How low can the lattice energy of rigid-ion MgGa₂O₄ be, over all crystal structures?

Ions are modelled as classical hard spheres with central point charges: Mg²⁺ of radius 0.7 Å, Ga³⁺ of radius 0.6 Å and O²⁻ of radius 1.4 Å. Two ions that don't overlap have the energy Z_i Z_j/r, with r in Å, so the unit is e²/(4πε₀ Å), about 14.4 eV. The radii only define a model, which needn't reproduce a real compound. Bound E₀, the infimum of the Ewald energy per formula unit over all periodic arrangements with the composition MgGa₂O₄, at any density and with any cell.

Bounds are rounded outwards (lower ones down, upper ones up), and the separate crystals' energies up. Gaps come from the printed bounds, as does the final percentage saved, which is rounded up.

Onsager spreads each charge over its ion's surface. By Newton's theorem no pair energy changes, and the total with the self-energies Z²/(2R) is a nonnegative field energy. So E₀ ≥ −(4/0.7 + 18/0.6 + 16/1.4)/2 ≈ −(5.7143 + 30 + 11.4286)/2 ≥ −23.58. Shells of like sign may overlap, since that only lowers their repulsion. So the cations' shells can grow by δ if the anions' shrink by δ. The best δ solves 4/(0.7 + δ)² + 18/(0.6 + δ)² = 16/(1.4 − δ)², and δ = 0.47 gives E₀ ≥ −(4/1.17 + 18/1.07 + 16/0.93)/2 ≈ −(3.4188 + 16.8224 + 17.2043)/2 ≥ −18.73.

The contact distances are Mg–Mg 1.4, Mg–Ga 1.3, Mg–O 2.1, Ga–Ga 1.2, Ga–O 2, O–O 2.8, and the radius ratios are 0.50 and 0.43. Each structure type (or its antitype) below has its free parameters tuned within a range and is shrunk until ions touch. Only the nearest shells are listed.
type | O around Mg | O around Ga | touching, to 0.5% | volume (Å³) | E, at most
spinel | 4 at 2.11, 12 at 3.70 | 6 at 2.10, 2 at 3.63 | O–O | 86.3 | −15.040
K₂NiF₄ (c/a = 2.8) | 4 at 2.10, 2 at 2.24 | 1 at 2.00, 4 at 2.67 | Mg–O, Ga–O | 104 | −13.372
The first is Fd-3m (origin choice 1) with a = 8.839, Mg at (0, 0, 0), Ga at (5/8, 5/8, 5/8), O at (0.388, 0.388, 0.388). Separate crystals, MgO (rock salt type, −3.32869) + Ga₂O₃ (corundum type, −12.26036), give −15.589, which is lower.
The spinel type lies 3.69 above the better smearing bound. No shells overlap in it, so all of that is field energy.

More generally, replace each pair energy by a smooth h_ij(r) that is no larger beyond contact. If the matrix of Fourier transforms ĥ_ij(k) is positive semidefinite, the sum of h over all pairs and self-pairs is a sum of squares over k, so E₀ ≥ −[h_MgMg(0) + 2h_GaGa(0) + 4h_OO(0)]/2. A semidefinite program takes h_ij as a Gaussian-smoothed pair energy plus a polynomial in r² times a Gaussian, and interval arithmetic verifies it. Its dual is the relaxed optimum, a set of neighbour shells (uncertified, and counted only above 0.02 neighbours) that no crystal need have. Gaps are relative to the best lattice energy found.
method | O touching Mg | O touching Ga | h_MgMg(0), h_GaGa(0), h_OO(0) | lower bound | gap | seconds (per Gaussian width)
ionic radii | – | – | 5.714, 15.000, 2.857 | −23.58 | 51% | –
shifted radii | – | – | 3.419, 8.411, 4.301 | −18.73 | 20% | –
degree 3 | 4.88 | 7.9 | 2.75804, 6.66721, 4.27041 | −16.588 | 6.4% | 1.9
degree 7 | 4.49 | 7.07 | 2.606, 6.288, 4.298 | −16.187 | 3.8% | 2.8
degree 15 | 4.48 | 6.93 | 2.6287, 6.3386, 4.2397 | −16.133 | 3.5% | 3.6
degree 23 | 4.48 | 6.93 | 2.628, 6.337, 4.240 | −16.131 | 3.5% | 8.1
So −16.131 ≤ E₀ ≤ −15.589.

nearest shells | relaxed optimum | spinel type
Mg around Mg | 10.5 at 3.31, 0.45 at 4.10 | 4 at 3.83, 12 at 6.25
Ga around Mg | 1.6 at 3.21, 7.25 at 5.29 | 12 at 3.66, 16 at 5.74
O around Mg | 4.48 at 2.10, 6.8 at 3.63 | 4 at 2.11, 12 at 3.70
Ga around Ga | 12.1 at 3.11, 1.53 at 3.86 | 6 at 3.13, 12 at 5.41
O around Ga | 6.93 at 2.00, 11.9 at 3.52 | 6 at 2.10, 2 at 3.63
O around O | 12.3 at 2.80, 10.3 at 4.19 | 3 at 2.80, 6 at 3.13
Without the hard cores between like charges, the bound falls to −16.72, and the optimum has O–O pairs at 2.44.

So forming MgGa₂O₄ from the separate crystals above can save at most 3.5% of their lattice energy.